Delsarte–Yudin bounds for 94 axes on ℝP³ with the Gaussian core exp(−8r²)

N = 94 undirected axes in ℝ⁴ act as classical particles. Two at an angle θ have the distance r = sin θ. (As unit quaternions they are orientations of a rigid body, and θ is half the rotation angle.) The energy E sums exp(−8r²) over all 4371 pairs, and E₀ is its minimum.

Bounds are rounded outwards (lower ones down, upper ones up). Gaps come from the printed bounds, and shares of the gap are rounded so that they add up.

With t = cos²θ, a pair has f(t) = exp(8t − 8). The zonal polynomials of ℝP³ are P₁ = (4t − 1)/3, P₂ = (16t² − 12t + 1)/5, P₃ = (64t³ − 80t² + 24t − 1)/7, P₄ = (256t⁴ − 448t³ + 240t² − 40t + 1)/9, P₅ = (1024t⁵ − 2304t⁴ + 1792t³ − 560t² + 60t − 1)/11, … By the addition theorem, each structure factor S_k = 1 + (1/47) Σ_pairs P_k(t) is a sum of squares. For h = Σ c_k P_k,
E = 4418 c₀ − 47 h(1) + Σ_pairs (f − h) + 47 Σ_(k≥1) c_k S_k,
so E₀ ≥ 4418 c₀ − 47 h(1) if h ≤ f and c₁, c₂, … ≥ 0.

Where should h touch f? The uniform moments are ⟨t^j⟩ = 1/4, 1/8, 5/64, 7/128, 21/512, 33/1024, 429/16384, … If S₁ to S_m vanished, a particle's 93 partners would have Σ t^j = 94⟨t^j⟩ − 1 = 45/2, 43/4, 203/32, 265/64, 731/256, 1039/512, 11971/8192, … up to j = m. Rule m, the Gauss or Radau quadrature for these sums, puts w partners at each root t of a polynomial. As f's derivatives are nonnegative, its Hermite interpolant there is an h ≤ f. Each has c_k ≥ 0, and proves E₀ ≥ 47 Σ w f. The last column is the rule's own 1 + Σ w P_(m+1)(t), which no real configuration can make negative. All entries are calculated from the unrounded t and w.
m | polynomial | t (w) | f(t) | lower bound | S_(m+1)
1 | 62t − 15 | 0.242 (93) | 0.002324 | 10.1 | −17
2 | t(90t − 43) | 0 (45.91), 0.478 (47.09) | 0.0003355, 0.01533 | 34.6 | −11
3 | 672t² − 474t + 37 | 0.089 (66.06), 0.616 (26.94) | 0.0006858, 0.04632 | 60.7 | −7.3
4 | t(592t² − 544t + 93) | 0 (29.82), 0.227 (45.64), 0.692 (17.54) | 0.0003355, 0.002063, 0.08500 | 74.97 | −4.4
5 | 1888t³ − 2080t² + 540t − 19 | 0.042 (47.09), 0.332 (32.56), 0.728 (13.35) | 0.0004679, 0.004795, 0.1131 | 79.380 | −1.2
6 | t(304t³ − 360t² + 110t − 7) | 0 (16.79), 0.086 (35.61), 0.364 (28.04), 0.734 (12.56) | 0.0003355, 0.0006684, 0.006175, 0.1190 | 79.809 | 4.3
At m = 7, 1280t⁴ − 224t³ − 960t² + 340t − 13 has a root outside (0, 1). Rule 6 has S₈ = 3.1, S₉ = −4.2, S₁₀ = 3.4, S₁₁ = −0.15, S₁₂ = 1.8.

For an explicit h of degree 4, round the nodes to 0, 0.2, 0.2, 0.7, 0.7 (doubled where h is tangent). Calculated unrounded and shown to 5 decimals, f's divided differences are
order 0: 0.00034, 0.00166, 0.00166, 0.09072, 0.09072
order 1: 0.00663, 0.01329, 0.17811, 0.72574
order 2: 0.03331, 0.32964, 1.09526
order 3: 0.42333, 1.53124
order 4: 1.58273
h = 0.00034 + 0.00663t + 0.03331t(t − 0.2) + 0.42333t(t − 0.2)² + 1.58273t(t − 0.2)²(t − 0.7)
= 0.00034 − 0.02741t + 0.37045t² − 1.31768t³ + 1.58273t⁴
= 0.0234 + 0.15126 P₁ + 0.2193 P₂ + 0.15882 P₃ + 0.05564 P₄.
Here f − h = t(t − 0.2)²(t − 0.7)² f⁽⁵⁾(ξ)/120 ≥ 0, h(1) = 0.6084 and E₀ ≥ 74.7.

Rule 6 violates S₉ ≥ 0. Linear programs go further, with h ≤ f proved in interval arithmetic.
degree | k > 6 held at S_k ≈ 0 | nearest shells t (w) with w ≥ 0.01, uncertified | lower bound | next S_k ≤ −0.002 (k ≤ 22) | seconds
9 | 9 | 0.152 (20.26), 0.379 (24.83), 0.735 (12.38) | 79.853 | S₁₀ = −2.0 | 0.04
10 | 9, 10 | 0.236 (16.84), 0.401 (19.22), 0.736 (12.22) | 79.877 | S₁₃ = −1.1 | 0.04
13 | 9, 10, 13 | 0.245 (16.83), 0.404 (18.5), 0.736 (12.21) | 79.878 | S₁₆ = −0.88 | 0.04
16 | 9, 10, 13, 16 | 0.248 (16.72), 0.404 (18.3), 0.736 (12.2) | 79.878 | – | 0.05

The best of 1000 numerical descents has, numerically, 49 kinds of site, with t from 0 to 0.797. Its verified energy gives 79.878 ≤ E₀ ≤ 80.206. Random positions average 123.49, so the correlation energy (the amount that the upper bound saves) is 43.28. Relative to the correlation energy, the gap is 162% at degree 1, 105% at 2, 45% at 3, 12% at 4, 1.9% at 5, 0.92% at 6, 0.82% at 9, 0.76% at 10, 0.76% at 13 and 0.76% at 16.

Of the remaining gap of 0.328, Σ (f − h) supplies 22.7% (all shares are uncertified, and from unrounded values). Here the trial's pairs are assigned to the relaxed optimum's nearest shell in t:
r | partners, relaxed | partners, trial | share of gap
0.513 | 12.2 | 12.45 | 19.9%
0.772 | 18.3 | 18.11 | 2.5%
0.867 | 16.7 | 16.49 | 0.2%
0.965 | 21.2 | 19.68 | 0.1%
0.984 | 16.7 | 15.38 | under 0.1%
1.000 | 7.93 | 10.89 | under 0.1%
The S_k supply 77.3%, with 3.3% from those that the next table leaves out. Forbidding P_k at degree 16 adds the last column to the relative gap. A 0 means zero within the solvers' tolerance.
k | c_k | relaxed S_k | trial S_k | share of gap | loss
1 | 0.175 | 0 | 1.1×10⁻⁵ | under 0.1% | 178%
2 | 0.264 | 0 | 0.00015 | 0.6% | 149%
4 | 0.121 | 0 | 0.0018 | 3.1% | 39%
5 | 0.0448 | 0 | 0.0083 | 5.4% | 10%
6 | 0.00930 | 0 | 0.47 | 63.4% | 0.25%
7 | 0 | 4.9 | 4.1 | 0% | 0
8 | 0 | 0.52 | 0.68 | 0% | 0
9 | 0.000637 | 0 | 0.17 | 1.5% | 0.14%

No slack term can exceed the gap, so a ground state has S₁ ≤ 0.328/(47c₁) ≤ 0.040.